The one-dimensional soft-Coulomb model of Be⁺

Three electrons on a continuous line repel by w(r) = 1/√(r² + 2.25), in atomic units. A nucleus of charge 4 attracts each with v(x) = −4/√(x² + 2.25). E is the lowest doublet, and E′ the lowest quartet.

Bounds, including those on v, orbital energies and Onsager's cost, are rounded outwards (lower ones down, upper ones up). Gaps and the percentage recovered come from the printed numbers.

Cutting the line at ±14 with Neumann conditions can only lower E, and v ≥ −0.285 outside. With one, two or three electrons out there, their repulsion dropped and the rest bounded as below, the energy is at least −3.885 − 0.285 = −4.170, −2.220 − 2 × 0.285 = −2.790 or −3 × 0.285 = −0.855. So a lower bound for |x| < 14 holds on the whole line, up to −4.170.

At the nucleus, v(0) = −8/3. Inside the cuts, orbitals 1 to 8 have energies of at least −2.220, −1.503, −1.062, −0.780, −0.593, −0.464, −0.376, −0.318. Dropping w gives E ≥ −2 × 2.220 − 1.503 = −5.943.

Onsager: w is positive definite, so the three electrons with countercharge 2.3 at 0 have energy ≥ 0, self-terms included. In place of their repulsion, v becomes −1.7/√(x² + 2.25), at a cost of ½(3 + 2.3²)w(0) ≤ 2.764. The new levels inside the cuts give E ≥ −2 × 0.867 − 0.484 − 2.764 = −4.982, recovering 69% of w's effect (about 1.40).

A preliminary trial state gives E ≤ −4.54. Bazley's inequality w ≥ P[P(w + c)⁻¹P]⁻¹P − c holds for any projection P and shift c > 0. If P keeps the orbital products with energy under the cutoff −4.54 + 3c, all others stay at or above −4.54, and a finite matrix gives the bound. Projected singly, the pairs in the orbitals (1,1,2), even or odd under exchange, would trade means for harmonic means:
pair | number | ⟨w⟩ | 1/⟨1/(w + 0.2)⟩ − 0.2
(1,1) even | 1 | 0.562 | 0.547
(1,2) odd | 1.5 | 0.473 − 0.057 ≈ 0.416 | 0.398
(1,2) even | 0.5 | 0.473 + 0.057 ≈ 0.530 | 0.507
First order is about −5.943 + 0.562 + 1.5 × 0.416 + 0.5 × 0.530 ≈ −4.492. The cutoff −3.94 keeps 33 doublets and gives −4.547. The best trial state's main configurations in the first eight orbitals have these uncertified weights.
orbitals | energy | in that matrix's lowest state | in the best trial state (hard-wall orbitals)
(1,1,2) | −2 × 2.220 − 1.503 = −5.943 | 0.9316 | 0.9288
(1,1,4) | −2 × 2.220 − 0.780 = −5.220 | 0.0480 | 0.0493
(1,2,3) | −2.220 − 1.503 − 1.062 = −4.785 | 0.0187 | 0.0196
(1,1,6) | −2 × 2.220 − 0.464 = −4.904 | 0.0008 | 0.0009
(1,2,5) | −2.220 − 1.503 − 0.593 = −4.316 | 0.0004 | 0.0004
(1,1,8) | −2 × 2.220 − 0.318 = −4.758 | 0.0002 | 0.0003
all others | – | 0.0003 | 0.0007

Rayleigh–Ritz with walls at ±14 gives upper bounds, and gaps are relative to w's effect, 1.40.
c | cutoff | Neumann states | lower | upper | gap | time
0.2 | −3.94 | 33 | −4.5465 | −4.5407 | 0.41% | 40 ms
0.5 | −3.04 | 110 | −4.5429 | −4.5415 | 0.10% | 50 ms
1 | −1.54 | 538 | −4.54195 | −4.54171 | 0.017% | 0.16 s
1.5 | −0.04 | 1579 | −4.541814 | −4.541759 | 0.0039% | 1.3 s
With fewer states, Neumann cuts at ±2 give −4.799 inside but only −5.631 outside, and walls there give −3.674. Neumann cuts at ±6 give −4.544 inside and −4.532 outside, and walls there give −4.540. Altogether −4.541814 ≤ E ≤ −4.541759.

The same method encloses the other state.
state | bound without w (inside the cuts) | main orbitals and weight | lower | upper | minus E
lowest quartet | −4.785 | (1,2,3), 88% | −3.756884 | −3.756828 | [0.784875, 0.784986]

Heavier nuclei give:
nuclear charge | E | E′ − E
5 | [−6.18033, −6.18002] | [1.02440, 1.02506]
6 | [−7.86088, −7.86077] | [1.24482, 1.24505]
8 | [−11.30548, −11.30542] | [1.64094, 1.64107]